Band bottom of a tetragonal array of antidots with space group P4/mmm

A particle in the infinite continuum has H = −∇²/(4π²) + V. The cell is spanned by perpendicular vectors of lengths 1, 1 and 0.8. With centres in fractional coordinates, V = 0.5 in a ball of radius 0.24 centred at (1/2, 1/2, 1/2); and V = 0 elsewhere. Bound its least energy E₀.

Bounds are rounded outwards (lower ones down, upper ones up), and each term in a sum's upper bound is rounded up. Percentage widths come from the printed numbers.

The balls fill f = (4π/3)×0.24³/0.8 ≈ 0.072382 of the cell. So ⟨V⟩ ≈ 0.036191, its variance is σ² ≈ 0.01679, and 0 ≤ E₀ ≤ 0.03620. Wave vectors are listed in the reciprocal basis, so exp(2πi G·r) is periodic for integers G = (h, j, l), and |G|² = h² + j² + 1.5625l². The ground state is periodic, and every wave but the constant has kinetic energy t = |G|² ≥ 1. Temple's bound is ⟨V⟩ − σ²/(1 − ⟨V⟩) ≥ 0.0187. Capping all those t at 1 lowers H to 1 + V minus the projector on the constant. So E is a lower bound if 1 + V − E is positive, with harmonic mean at least 1. At E = 0.02452 that mean is 1/(0.072382/1.47548 + 0.927618/0.97548) ≈ 1.000008.

The Fourier coefficients are V(G) = V f F S, where F = 3(sin x − x cos x)/x³ at x = 2π|G| × radius, and S is the mean of exp(−2πi G·r) over the centres. Let w sum |V(G)|² over a set of equivalent G, so that by Parseval the w total σ². Off the constant, H ≥ t, so by the Schur complement any E below 1 with Σ w/(t − E) ≤ ⟨V⟩ − E is a lower bound. Try E = 0.02839, with F and w calculated from unrounded values:

G | count | t | x | F | S | w | w/(t − 0.02839) ≤
(1, 0, 0) | 4 | 1 | 1.51 | 0.790 | −1 | 0.003272 | 0.003368
(0, 0, 1) | 2 | 1.5625 | 1.88 | 0.687 | −1 | 0.001236 | 0.000806
(1, 1, 0) | 4 | 2 | 2.13 | 0.613 | 1 | 0.001970 | 0.001000
(1, 0, 1) | 8 | 2.5625 | 2.41 | 0.526 | 1 | 0.002903 | 0.001146
(1, 1, 1) | 8 | 3.5625 | 2.85 | 0.392 | −1 | 0.001611 | 0.000456
(2, 0, 0) | 4 | 4 | 3.02 | 0.341 | 1 | 0.000609 | 0.000154
(2, 1, 0) | 8 | 5 | 3.37 | 0.239 | −1 | 0.000599 | 0.000121
(2, 0, 1) | 8 | 5.5625 | 3.56 | 0.190 | −1 | 0.000379 | 0.000069

The remaining 0.00421, or 25% of σ², has t ≥ 6.25 and adds at most 0.000677. The total, 0.007797, is under ⟨V⟩ − E ≥ 0.007801, so E₀ ≥ 0.02839, which beats 0.02452.

Now keep all waves below t = Λ, and write [g] for a function's matrix in them. Schur's bound subtracts ([V²] − [V]²)/(Λ − E) from [V]. Capping the kinetic energy at Λ replaces [V] by [1/(Λ + V − E)]⁻¹ − Λ + E, since a positive g is at least [1/g]⁻¹. Either way, E is a lower bound if t plus that matrix has no eigenvalue below E.

waves | Λ | Ritz (upper) | Schur | capped | width/(⟨V⟩ − E₀) | time
1 | 1 | 0.037 | 0.019 | 0.024 | 216% | 4 ms
19 | 3.56 | 0.0309 | 0.0292 | 0.0293 | 27% | 6 ms
47 | 6.25 | 0.03030 | 0.02976 | 0.02979 | 8.5% | 8 ms
153 | 13 | 0.03025 | 0.03002 | 0.03002 | 3.8% | 25 ms
395 | 24.25 | 0.030180 | 0.030106 | 0.030107 | 1.2% | 0.2 s
1011 | 45 | 0.030167 | 0.030137 | 0.030137 | 0.50% | 2.1 s

So 0.030137 ≤ E₀ ≤ 0.030167. The table's percentages take ⟨V⟩ − E₀ as 0.006024. From 153 waves on, the width falls about as Λ^−1.6. The Ritz state has kinetic energy 0.0051, and 5.0% of its weight in the balls, which fill 7.2%.

Second-order perturbation theory has Σw/t ≈ 0.003272 + 0.000791 + 0.000985 + 0.001133 + 0.000452 + 0.000152 + 0.000120 + 0.000068, plus at most 0.000674. Its energy, in [0.02854, 0.02922], is provably too low.

At other strengths:

V scaled by | ⟨V⟩ | capped, one wave | E₀ from 395 waves
−1 | −0.03619 | −0.06416 | [−0.04500, −0.04487]
0.25 | 0.00905 | 0.00810 | [0.008616, 0.008622]
1 | 0.03619 | 0.02452 | [0.030107, 0.030180]
4 | 0.14476 | 0.04905 | [0.07961, 0.08031]